Two proposed lower bounds for masses 2, 1 and ∞ and charges −1, −1 and 3/2

In the 3D continuum (ħ = 1), three particles with masses 2, 1 and ∞ and charges −1, −1 and 3/2 have
H = p₁²/4 + p₂²/2 + 1/r₁₂ − 3/(2r₁₃) − 3/(2r₂₃).
E is the bottom of the spectrum, with particle 3 fixed.
Test these claims.
(a) Particle 1 has at least −9/4, and screens particle 2's attraction from 3/2 to 1/2, so E ≥ −9/4 − 1·(1/2)²/2.
(b) In the bare ground state ⟨r₁₂⟩ = 185/162, so Cauchy–Schwarz bounds 1/r₁₂ by 1/(185/162) times its projector, and E ≥ −27/8 + 1/(185/162).

Final and intermediate bounds are rounded outwards (lower ones down, upper ones up) unless marked otherwise, with their coefficients rounded in the safe direction. The gap comes from the printed bounds.

1. A trial state. Any state's mean energy bounds E from above. Put r₁₂ = x + y, r₁₃ = x + z, r₂₃ = y + z, with volume r₁₂r₁₃r₂₃ dx dy dz. For the weight exp(−αx − βy − γz), let Π = αβγ. In units of 1/Π³, the overlap (the integral of 1) is 2(α + β + γ)(αβ + αγ + βγ) − 4Π, and the integral of 1/r₁₂ is 2α²β² + (α + β + γ)Π. By parts, ψ = e^(−F) has ⟨p²⟩ = ⟨∇²F⟩/2. Take ψ = exp(r₁₂/2 − 6r₁₃ − 2r₂₃).
ψ² has (α, β, γ) = (11, 3, 16), Π = 528 and overlap 2·30·257 − 4·528 = 13308. 1/r₁₂ gives 2·33² + 15840 = 18018, 1/r₁₃ gives 2·176² + 15840 = 77792 and 1/r₂₃ gives 2·48² + 15840 = 20448.
Then p₁² gives −(1/2)·18018 + 6·77792 = 457743 and p₂² gives −(1/2)·18018 + 2·20448 = 31887. The kinetic energy is (1/4)·457743 + (1/2)·31887 = 521517/4 and the net attraction is −18018 + (3/2)·77792 + (3/2)·20448 = 129342.
Multiplying the exponents by λ gives ⟨H⟩ ≤ 9.7971λ² − 9.7191λ. At λ ≈ 0.4960, E ≤ −9.7191²/(4·9.7971) ≤ −2.410.

2. A bound that holds. Without 1/r₁₂ the ground state is exp(−3r₁₃ − 3r₂₃/2), at −9/4 − 9/8 = −27/8, and the next level is 27/32 higher. The bare ground state has ⟨r₁₂⟩ = 3/6 + 3/3 − (3·3² + 7·3·(3/2) + 3·(3/2)²)/(2·(9/2)³) = 185/162, so by Cauchy–Schwarz 1/r₁₂ is at least 1/(185/162) times its projector. That lifts this one state and leaves the next level where it is.
E ≥ −27/8 + min(1/(185/162), 27/32) = −81/32 ≥ −2.532.

3. The claims.
(a) comes to −2.375, and is false: the trial state lies at least 0.035 below it. By Newton's theorem 1/r₂₃ is the most that a spherical cloud can repel, so this is an upper bound.
(b) comes to about −2.499, which the bounds here don't decide. The argument fails. States orthogonal to the bare one get no repulsion from the projector, and start 27/32 higher, which is less than 1/(185/162) ≈ 0.8757.

Result: −2.532 ≤ E ≤ −2.410. The gap is 5.1% of the trial state's total binding, 2.410.